Ising model on the fcc lattice of corners and face centres, with J₁, J₁′, W and h

The infinite fcc lattice of corners and face centres consists of the integer points (x, y, z) with no odd coordinate (type A) or two (type B), with metric R² = x² + y² + z². Each site has a spin σ = ±1, and H = Σ J σᵢσⱼ + Σ W σᵢσⱼσₖ − Σ h σᵢ, counting each pair once, with couplings labelled by symmetry class. W acts on every image of the equilateral triangle (1,1,0), (1,0,1), (0,1,1) (2 per site).

class | R² | example | pairs per site
1 | 2 | (0,0,0) to (1,1,0), A–B | 3
1′ | 2 | (1,1,0) to (1,0,1), B–B | 3

Bound the ground-state energy per site, E₀, for (J₁, J₁′, W, h) = (2, 2, −1, 3), (3, −2, 1, 2) and (−3, −1, 1, 1).

With spatial averages M = ⟨σ⟩, C = ⟨σᵢσⱼ⟩ and T = ⟨σᵢσⱼσₖ⟩, the energy per site is E = 3J₁C₁ + 3J₁′C₁′ + 2WT − (1/4)hM_A − (3/4)hM_B. An inequality that holds in every state of a small cluster can be averaged over all the cluster's symmetry images. That makes it a linear constraint on these moments in any configuration, periodic or not. Below, a, b, c, … are the values on a cluster's sites, in order, and brackets give the classes of their pairs. Each step adds a constraint that the last optimum violates, and minimizes E again. The steps were picked from a wider search, with the final certificate known.

For (2, 2, −1, 3), E = −(3/4)M_A − (9/4)M_B + 6C₁ + 6C₁′ − 2T. Term by term, E ≥ −17 at the moments (M_A, M_B, C₁, C₁′, T) = (1, 1, −1, −1, 1).
On the pair a (1,1,0), b (1,0,1) [types BB; in class 1′], L₁ = ⟨(1−a)(1−b)⟩ = 1 − 2M_B + C₁′ ≥ 0. It was −2 at the last optimum; now linear programming gives E ≥ −59/4 at (1, 0, −1, −1, 1).
On (0,0,0), (1,1,0) [types AB; in class 1], L₂ = ⟨(1−a)(1−b)⟩ = 1 − M_A − M_B + C₁ ≥ 0. It was −1; now E ≥ −14 at (0, 0, −1, −1, 1).
On the equilateral triangle a (0,0,0), b (1,1,0), c (1,0,1) [types ABB; ab, ac in class 1; bc in 1′], ⟨(a+b+c)²⟩ = 3 + 4C₁ + 2C₁′ ≥ 1, as the sum is odd, so L₃ = 1 + 2C₁ + C₁′ ≥ 0. It was −2; now E ≥ −35/4 at (1, 0, 0, −1, 1).
On (1,1,0), (1,0,1), (0,1,1) [types BBB; all pairs in class 1′], (a+b+c)² ≥ 1 gives L₄ = 1 + 3C₁′ ≥ 0. It was −2; now E ≥ −7 at (1/3, 1/3, −1/3, −1/3, 1).
On (1,1,0), (1,0,1), (0,1,1) [types BBB; all pairs in class 1′; abc in T], L₅ = ⟨(1−a)(1−b)(1−c)⟩ = 1 − 3M_B + 3C₁′ − T ≥ 0. It was −2; now E ≥ −6 at (1, −1/3, −1/3, −1/3, 1).
The certificate is E + 6 = 3L₃ + (1/4)L₄ + (3/4)L₅ + (3/4)(1 − M_A) + (5/4)(1 − T), in which no term is negative. From above, a search of periodic cells suggests σ = −1 only where z ≡ 1 mod 2 (4-site cell). Per cell 8 of 12 and 8 of 12 pairs are antiparallel, which matches the optimum, so E₀ = −6.
Relative to the ordering energy (a uniformly random configuration’s energy minus this one’s), 6, the gap went 183%, 146%, 133%, 46%, 17%, 0, and dropping one constraint reopens it to 58% (L₃), 8.3% (L₄) or 17% (L₅). For general couplings the multipliers are 3J₁/2 on L₃, (4J₁′ − 2J₁ − h)/4 on L₄, h/4 on L₅, h/4 on (1 − M_A) and (−8W − h)/4 on (1 − T). Varying J₁′ alone, the proof holds for J₁′ ≥ 7/4.

For (3, −2, 1, 2), E = −(1/2)M_A − (3/2)M_B + 9C₁ − 6C₁′ + 2T. With L₁ to L₅, E ≥ −18 at (−1, 1, −1, 1, −1).
On (1,1,0), (1,0,1), (0,1,1) [types BBB], add these lines, whose means follow the arrows:
  −(a + b + c) → −3M_B
  −(ab + ac + bc) → −3C₁′
  3abc → 3T
Over 2³ states the least sum is −3, so L₆ = 1 − M_B − C₁′ + T ≥ 0. It was −2; now E ≥ −16 at (1, −1, −1, 1, −1).
The certificate is E + 16 = (1/2)L₂ + L₆ + (17/2)(1 + C₁) + 5(1 − C₁′) + (1 + T). Take σ = +1 on type A and σ = −1 on type B. Per cell 12 of 12 and 0 of 12 pairs are antiparallel, which matches the optimum, so E₀ = −16.
Relative to the ordering energy, 16, the gap went 13%, 0, and dropping one constraint reopens it to 13% (L₆). Dropping just L₂ costs nothing. As M_A = 1 − L₂ + L₆ + (1 + C₁) − (1 − C₁′) − (1 + T), and M_A ≤ 1 always, any configuration within ε of E₀ has 1 − 2ε ≤ M_A ≤ 1.

For (−3, −1, 1, 1), E = −(1/4)M_A − (3/4)M_B − 9C₁ − 3C₁′ + 2T. With L₁ to L₆, E ≥ −27/2 at (1, −1, 1, 1, −1).
On the sites of L₂, L₇ = ⟨(1−a)(1+b)⟩ = 1 − M_A + M_B − C₁ ≥ 0. It was −2; now E ≥ −13 at (−1, −1, 1, 1, −1).
The certificate is E + 13 = L₆ + (1/4)L₇ + (35/4)(1 − C₁) + 2(1 − C₁′) + (1 + T). Take σ = −1 everywhere. Per cell 0 of 12 and 0 of 12 pairs are antiparallel, which matches the optimum, so E₀ = −13.
Relative to the ordering energy, 13, the gap went 3.8%, 0, and dropping one constraint reopens it to 15% (L₆) or 3.8% (L₇). For general couplings the multipliers are h on L₆, h/4 on L₇, (−12J₁ − h)/4 on (1 − C₁), −3J₁′ − h on (1 − C₁′) and 2W − h on (1 + T). Varying J₁′ alone, the proof holds for J₁′ ≤ −1/3.

The searches whose results were kept took 1 s.